Contact forces on a line: energy bounds for AAB, AAC and AABC with masses 1 : 1 : 2

Particles on a continuous line, at zero total momentum, have H = Σpᵢ²/2mᵢ − Σgᵢⱼ δ(xᵢ − xⱼ), with ħ = 1, masses m_A = 1, m_B = 1 and m_C = 2, and couplings g_AA = −1, g_AB = 2, g_AC = 1 and g_BC = 1. Like particles are bosons. Bound the bottom E of the spectrum of AAB, AAC and AABC, and test its stability.

Bounds given as decimals are rounded outwards (lower ones down, upper ones up), and decimal values of ε down. Percentages come from the printed numbers.

Pairs. If the kinetic energy is shared out as Σaᵢⱼpᵢⱼ², with pᵢⱼ conjugate to xᵢ − xⱼ, each attractive pair contributes at least −g²/4a. With μ the reduced mass, the naive a = 1/[2μ(N − 1)], for N particles, drops the pairs' overall motion, and Hall and Post's a = (mᵢ + mⱼ)/(2μΣm) does not. Their optimized version also mixes spectators' momenta into each pᵢⱼ (particles are numbered alphabetically). Percentages are gaps to the best upper bound, relative to its size.
For AAB, the attractive pairs AB get a = 1/2 and E ≥ 2 × (−2) = −4 (154%), or a = 2/3 and E ≥ 2 × (−3/2) = −3 (90%). With p₁₃ = (p₁ − p₃)/2 − (19/82)p₂, the shares can be a = 0.9325, rounded down, and E ≥ −2.145 (36%).
For AAC, the attractive pairs AC get a = 3/8 and E ≥ 2 × (−2/3) = −4/3 (217%), or a = 9/16 and E ≥ 2 × (−4/9) = −8/9 (111%). With p₁₃ = (p₁ − p₃)/2 − (21/64)p₂, the shares can be a = 0.72817, rounded down, and E ≥ −0.6867 (63%).
For AABC, the attractive pairs AB, AC and BC get a = (1/3, 1/4, 1/4) and E ≥ 2 × (−3) + 2 × (−1) − 1 = −9 (157%), or a = (2/5, 9/20, 9/20) and E ≥ 2 × (−5/2) + 2 × (−5/9) − 5/9 = −20/3 (90%). With p₁₃ = (p₁ − p₃)/2 − (29/158)p₂ − (6/79)p₄, p₁₄ = (p₁ − p₄)/2 − (13/82)p₂ − (9/164)p₃ and p₃₄ = (p₃ − p₄)/2 + (3/140)(p₁ + p₂), the shares can be a = (0.7322, 0.3628, 0.3428), rounded down, and E ≥ −4.839 (38%).

Orderings. Cut space into the orderings of the particles, and split each contact's g into shares y and y′ for the two orderings that meet there. In one ordering, give the particles numbers u that step up by y from left to right. Completing the squares |∂ᵢΨ + 2mᵢuᵢΨ|², with Σmu shifted to 0, absorbs those shares and leaves the energy ε = −2[Σmu² − (Σmu)²/Σm], so E ≥ min ε. One choice is y = g/2. Another is Barta's, 2mᵢuᵢ = −∂ᵢ ln ψ for ψ = exp(−Σκᵢⱼ|xᵢ − xⱼ|) with κ = μg, and then ε is ψ's local energy. Mirror images are counted together.
For AAB, κ = −1/2 (AA) and 1 (AB).
ordering | ε for y = g/2 | 2mu from ψ | its ε
AAB | −1 | −1/2, −3/2, 2 | −13/4
ABA | −4 | −1/2, 0, 1/2 | −1/4
Halving is limited by ABA, where u = (0, 1, 2) and E ≥ −2[5 − 3²/3] = −4 (154%). Barta's choice is limited by AAB, and gives E ≥ −13/4 (106%).
For AAC, κ = −1/2 (AA) and 2/3 (AC).
ordering | ε for y = g/2 | 2mu from ψ | its ε
AAC | −3/8 | −1/6, −7/6, 4/3 | −41/36
ACA | −1 | −1/6, 0, 1/6 | −1/36
Halving is limited by ACA, where u = (0, 1/2, 1) and E ≥ −2[3/2 − 2²/4] = −1 (138%). Barta's choice is limited by AAC, and gives E ≥ −41/36 (171%).
For AABC, κ = −1/2 (AA), 1 (AB), 2/3 (AC) and 2/3 (BC).
ordering | ε for y = g/2 | 2mu from ψ | its ε
AABC | −17/5 | −7/6, −13/6, 4/3, 2 | −59/12
AACB | −1 | −7/6, −13/6, 2/3, 8/3 | −241/36
ABAC | −47/5 | −7/6, −2/3, −1/6, 2 | −23/12
ABCA | −23/5 | −7/6, −2/3, 2/3, 7/6 | −61/36
ACAB | −23/5 | −7/6, −2/3, −5/6, 8/3 | −169/36
BAAC | −8/5 | −8/3, 5/6, −1/6, 2 | −59/12
Halving is limited by ABAC, where u = (0, 1, 2, 5/2) and E ≥ −2[35/2 − 8²/5] = −47/5 (168%). Barta's choice is limited by AACB, and gives E ≥ −241/36 (91%).

Best shares. Maximizing min ε, with y + y′ ≥ g at each contact, is a convex problem, whose solution is rounded here. The last column compares its multipliers with the orderings' probabilities in the best one-term trial state, each rounded so that they add up to 1. For AAB:
ordering | y | ε | probability
AAB | −0.5, 1.33 | −1.806 | 0.651 / 0.489
ABA | 0.67, 0.67 | −1.796 | 0.349 / 0.511
So E ≥ −1.806, and with six decimals in y, E ≥ −1.802 (14%, 0.06 s).
For AAC:
ordering | y | ε | probability
AAC | −0.42, 0.63 | −0.5292 | 0.634 / 0.417
ACA | 0.37, 0.37 | −0.5476 | 0.366 / 0.583
So E ≥ −0.5476, and with six decimals in y, E ≥ −0.5359 (27%, <0.01 s).
For AABC:
ordering | y | ε | probability
AABC | −0.5, 1.35, 0.12 | −3.611 | 0.151 / 0.131
AACB | −0.5, 0.95, 0.88 | −3.651 | 0.158 / 0.115
ABAC | 0.5, 0.65, 0.39 | −3.683 | 0.155 / 0.193
ABCA | 0.7, 0.5, 0.61 | −3.649 | 0.220 / 0.271
ACAB | 0.42, 0.05, 1.3 | −3.619 | 0.186 / 0.169
BAAC | 1.5, −0.5, 0.58 | −3.672 | 0.130 / 0.121
So E ≥ −3.683, and with six decimals in y, E ≥ −3.646 (4.1%, 0.03 s).

Upper bounds. The state exp(−Σ c × gap between neighbours) is continuous if each rate c depends only on the two groups that the gap separates, and an ordering then has weight Π1/c, as does its mirror image.
For AAB, ψ has c = 1/2 (A|AB) and 2 (B|AA), and the weighted mean of its ε gives E ≤ −5/4. Rates (0.86, 1.8) give −1.531, and a sum of six such terms gives −1.576 (0.2 s).
For AAC, ψ has c = 1/6 (A|AC) and 4/3 (C|AA), and the weighted mean of its ε gives E ≤ −1/4. Rates (0.43, 1.2) give −0.4020, and a sum of six such terms gives −0.4205 (0.4 s).
For AABC, ψ has c = 7/6 (A|ABC), 8/3 (B|AAC), 2 (C|AAB), 10/3 (AA|BC) and 11/6 (AB|AC), and the weighted mean of its ε gives E ≤ −3.280. Rates (1.5, 2.4, 2.1, 3.1, 2.1) give −3.456, and a sum of six such terms gives −3.503 (2.2 s).

Result. The same method bounds the fragments, whose energies are the break-up thresholds. For AAB, −1.802 ≤ E ≤ −1.576. The thresholds obey E(AB) ≥ −1 and E(AA) ≥ 0, so AAB is stable by at least 0.57. For AAC, −0.5359 ≤ E ≤ −0.4205. The thresholds obey E(AC) ≥ −1/3 and E(AA) ≥ 0, so AAC is stable by at least 0.087. For AABC, −3.646 ≤ E ≤ −3.503. The thresholds obey E(ABC) ≥ −2.168, E(AAB) ≥ −1.802, E(AC) + E(AB) ≥ −1.334 and E(AAC) ≥ −0.536, and the rest are no lower than the last, so AABC is stable by at least 1.3.